Temple's bound by hand for the lowest S level of charges −3, −1, +6 with masses 2, 1, 20

Particles 1, 2 and 3 have charges −3, −1, +6 and masses 2, 1, 20, and move in continuous space. With ħ = 1,
H = p₁²/4 + p₂²/2 + p₃²/40 − 18/r₁ − 6/r₂ + 3/r₁₂,
where r₁ and r₂ are measured from particle 3 and p₃ = −p₁ − p₂.
The S sector has L = 0 and even parity. Its continuum starts at E∞ = −294.54545454…, the 1s energy of the pair (1, 3), whose reduced mass is about 1.818. Enclose its lowest level E₁ with a single exponential, relative to the binding energy B = E∞ − E₁.

Bounds are rounded outwards (lower ones down, upper ones up). Gaps and the final percentages come from the printed numbers.

Removing the recoil. Particle 3's kinetic energy and a share of particle 1's attraction form a hydrogenic problem, so p₃²/40 − 1.64/r₁ ≥ −20 × 1.64²/2. That leaves an atom with a fixed centre:
H ≥ H′ = p₁²/4 + p₂²/2 − 16.36/r₁ − 6/r₂ + 3/r₁₂ − 26.896

The next level. Removing the positive term 3/r₁₂ lowers the first levels to −312.5456 (1s1s), −299.0456 (1s2s), −296.5456 (1s3s) and −295.6706 (1s4s). On 1s1s, 1s2s and 1s3s, r₁₂ has the matrix D ≈ [0.255413, −0.0920100, −0.0400248; −0.0920100, 1.00138, −0.308127; −0.0400248, −0.308127, 2.25062], and by Cauchy–Schwarz 1/r₁₂ is at least the operator that is D⁻¹ on them and 0 elsewhere (Bazley's projection). Adding 3D⁻¹ to their energies gives [−300.290330, 1.245589, 0.388477; 1.245589, −295.791380, 0.467679; 0.388477, 0.467679, −295.141697], with eigenvalues −300.625, −295.874 and −294.724. 1s4s and the higher states stay put, so, rounding down, E₂ ≥ −295.88. With no level in between, (H − E₁)(H + 295.88) ≥ 0, which is Temple's E₁ ≥ ⟨H⟩ − σ²/(−295.88 − ⟨H⟩) for a state with ⟨H⟩ < −295.88 and variance σ².

An uncorrelated function. Take φ = exp(−32.7r₁ − r₂), with θᵢ the angle at particle i:
Hφ/φ ≈ −294.5798 − 0.015/r₁ − 4.95/r₂ + 3/r₁₂ − 1.635 cos θ₃.
Here ⟨1/r₁⟩ = 32.7, ⟨1/r₂⟩ = 1, ⟨1/r₁₂⟩ ≈ 0.99827 and ⟨cos θ₃⟩ = 0, so ⟨H⟩ ≈ −294.5798 − 0.4905 − 4.9500 + 2.9948 = −297.0255, which rounds up to −297.025. Also ⟨1/r₁₂²⟩ ≈ 1.9795, ⟨1/r₁²⟩ = 2138.58, ⟨1/(r₁r₁₂)⟩ ≈ 32.671, ⟨1/r₂²⟩ = 2, ⟨1/(r₂r₁₂)⟩ ≈ 1.9119, ⟨cos² θ₃⟩ = 1/3 and ⟨cos θ₃/r₁₂⟩ ≈ 0.027939. The covariances of 1/r₁, 1/r₂, 1/r₁₂ and cos θ₃ are
[1069, 0, 0.02757, 0; 0, 1.000, 0.9136, 0; 0.02757, 0.9136, 0.9830, 0.02794; 0, 0, 0.02794, 0.3333].
Weighted by the coefficients in Hφ/φ, the diagonal gives 0.24 + 24.50 + 8.85 + 0.89 and the cross terms −27.41, so σ² ≈ 7.07. Subtracting 7.07/1.145 gives −303.20 ≤ E₁ ≤ −297.025.

A correlated function. Take φ = exp(−32.7r₁ − 0.8r₂ − 0.05r₁₂):
Hφ/φ ≈ −294.393 − 0.015/r₁ − 5.16/r₂ + 3.075/r₁₂ − 0.8175 cos θ₁ − 0.04 cos θ₂ − 1.308 cos θ₃.
Here ⟨1/r₁⟩ ≈ 32.70, ⟨1/r₂⟩ ≈ 0.8499, ⟨1/r₁₂⟩ ≈ 0.8490, ⟨cos θ₁⟩ ≈ 0.02443, ⟨cos θ₂⟩ ≈ 0.9987 and ⟨cos θ₃⟩ ≈ 0.001527, so ⟨H⟩ ≈ −294.393 − 0.491 − 4.385 + 2.611 − 0.020 − 0.040 − 0.002 = −296.72. The covariances of 1/r₁, 1/r₂, 1/r₁₂, cos θ₁, cos θ₂ and cos θ₃ are
[1070, 0.00102, 0.0164, −0.266, 0.0205, −0.0166; 0.00102, 0.722, 0.669, 0.0205, −0.00458, −7.00e-6; 0.0164, 0.669, 0.714, −1.11e-4, −0.00453, 0.0205; −0.266, 0.0205, −1.11e-4, 0.333, −1.38e-4, −0.333; 0.0205, −0.00458, −0.00453, −1.38e-4, 1.15e-4, −1.40e-4; −0.0166, −7.00e-6, 0.0205, −0.333, −1.40e-4, 0.333].
Weighted by the coefficients in Hφ/φ, the diagonal gives 0.24 + 19.22 + 6.75 + 0.22 + 0.0000002 + 0.57 and the cross terms −21.94, so σ² ≈ 5.06. Subtracting 5.06/0.84 gives −302.75 ≤ E₁ ≤ −296.72.

For scale, a separate calculation with 111 Hylleraas terms gives −298.9734 ≤ E₁ ≤ −298.9705, whose upper end gives B ≈ 4.43. These are several choices of exp(−αr₁ − βr₂ + γr₁₂), some tuned on a coarse grid:
choice | α, β, γ | E₁ ≤ | σ² | E₁ ≥ | gap/B
hydrogenic | 32.7272…, 40/7, 0 | −295.24 | 231 | none, as ⟨H⟩ > −295.88 | –
tuned for ⟨H⟩ at γ = 0 | 32.7, 3, 0 | −298.94 | 30.77 | −309.00 | 2.3
tuned for Temple at γ = 0 | 32.7, 1, 0 | −297.025 | 7.07 | −303.20 | 1.4
tuned for ⟨H⟩ | 32.7, 2.8, −0.15 | −298.94 | 30.6 | −308.94 | 2.3
tuned for Temple | 32.7, 0.8, −0.05 | −296.72 | 5.06 | −302.75 | 1.4
exact cusps | 32.7272…, 40/7, 2 | −297.326 | 569 | −691 | 89

One more term, ψ = (1 + t f) exp(−32.7r₁ − 0.8r₂ − 0.05r₁₂), with t chosen for the lower bound:
f | t | E₁ ≤ | σ² | E₁ ≥ | gap/B
r₁₂² | −0.0078 | −296.778 | 5.24 | −302.62 | 1.3
(r₁ − r₂)² | 0.005 | −296.683 | 4.75 | −302.60 | 1.3
r₁r₂ | −0.011 | −296.721 | 4.89 | −302.54 | 1.3
r₁ | −0.027 | −296.72 | 4.83 | −302.47 | 1.3
r₂² | −0.026 | −296.908 | 5.84 | −302.59 | 1.3
The table leaves out f = r₁₂, r₁r₂ cos θ₃, r₂ and (r₁₂ − r₂), each of which removes under 3% of the lower bound's error. For f = r₁, in Lehmann's form, E₁ ≥ −295.88 + ‖(H + 295.88)ψ‖²/⟨ψ|H + 295.88|ψ⟩ ≈ −295.88 − (5.767 + 17.86t + 323.3t²)/(0.8401 + 0.06290t − 0.2733t²), which at t = −0.027 is at least −302.47.

Measured from −298.9705, that function's upper bound is 51% of B higher and its lower bound 79% lower, against 310% without repulsion. Bazley's small matrix itself gives E₁ ≥ −300.63, which is 37% lower, and so beats every Temple bound from these one- and two-term functions.